Rydberg blockade on a ring of 12, at detuning Δ = 1

12 atoms are numbered around a ring, and atoms up to three places apart are blockaded. No such pair may be doubly excited. In units of half the Rabi frequency, H = −Σ σˣᵢ − Δk on the allowed configurations, where k counts excited atoms and Δ = 1. Bound the lowest energy E₀.

Bounds, including those on Hψ/ψ, ⟨k⟩ and the cliques' levels, are rounded outwards (lower ones down, upper ones up). Widths come from the printed bounds.

Keeping the blockade only inside the cliques {1,2,3,4}, {5,6,7,8}, {9,10,11,12} enlarges the space, which can only lower the energy. Each clique is then a superatom whose drive grows as √size, with lowest level −(1 + √(1 + 4×4))/2 > −2.562, so E₀ ≥ −3×2.562 = −7.686.

Off-diagonal elements are ≤ 0, so E₀ ≥ min Hψ/ψ for any ψ > 0 (Barta). The N(k) configurations with k excitations leave at most F(k) atoms free to be excited. Take ψ = 0.64ᵏ. Then Hψ/ψ (last column) is lowest for an excited set that leaves the most free:
k | N | such a set | its free atoms | F | −k/0.64 − k − 0.64F ≥
0 | 1 | {} | {1…12} | 12 | −7.68
1 | 12 | {1} | {5…9} | 5 | −5.77
2 | 30 | {1,5} | {9} | 1 | −5.77
3 | 4 | {1,5,9} | {} | 0 | −7.69
So this ψ gives E₀ ≥ −7.69. From above, ψ = 0.55ᵏ weights the rows by N×0.3025ᵏ ≈ 1, 3.63, 2.75, 0.111. The unrounded weights give ⟨k⟩ ≥ 1.262, so E₀ ≤ −(1 + 2/0.55)⟨k⟩ ≤ −5.85.

Now let ψ be any function of k. Barta gives E₀ ≥ −6.13 if every ratio r(k) = ψ(k+1)/ψ(k) has F(k)r(k) ≤ 6.13 − k − k/r(k−1). Rounding each down:
  r(0) = 6.13/12 → 0.51
  r(1) = (6.13 − 1 − 1/0.51)/5 → 0.633
  r(2) = (6.13 − 2 − 2/0.633)/1 → 0.97
and finally 6.13 − 3 − 3/0.97 ≈ 0.037 ≥ 0. This is a tridiagonal eigenproblem with squared off-diagonals (k+1)F(k) = 12, 10, 3. Rayleigh's upper bound replaces F(k) by its mean (k+1)N(k+1)/N(k), giving 12, 2²×30/12 ≈ 10.0, 3²×4/30 ≈ 1.20.

Barta's and Rayleigh's bounds, each optimized separately, with parameters counted after symmetry and widths relative to the 2.92862 that driving provably gains below −3:
  ψ(k), from the two tridiagonal eigenvalues (3 parameters): [−6.1227, −5.9010], 7.6%
  × a factor per free atom (4 parameters): [−5.92863, −5.92862], <0.001%
  × pair factors at distance 2 in the blockade graph (5 parameters): [−5.92863, −5.92862], <0.001%
  eigenvector (all 47 configurations): [−5.92863, −5.92862]

Eigenvectors also give E₀ ≥ −5.6021 at Δ = 0.75 and −6.2839 at 1.25. By concavity in Δ, the ground state's ⟨k⟩ lies between 4(5.92862 − 5.6021) = 1.30608 and 4(6.2839 − 5.92862) = 1.42112.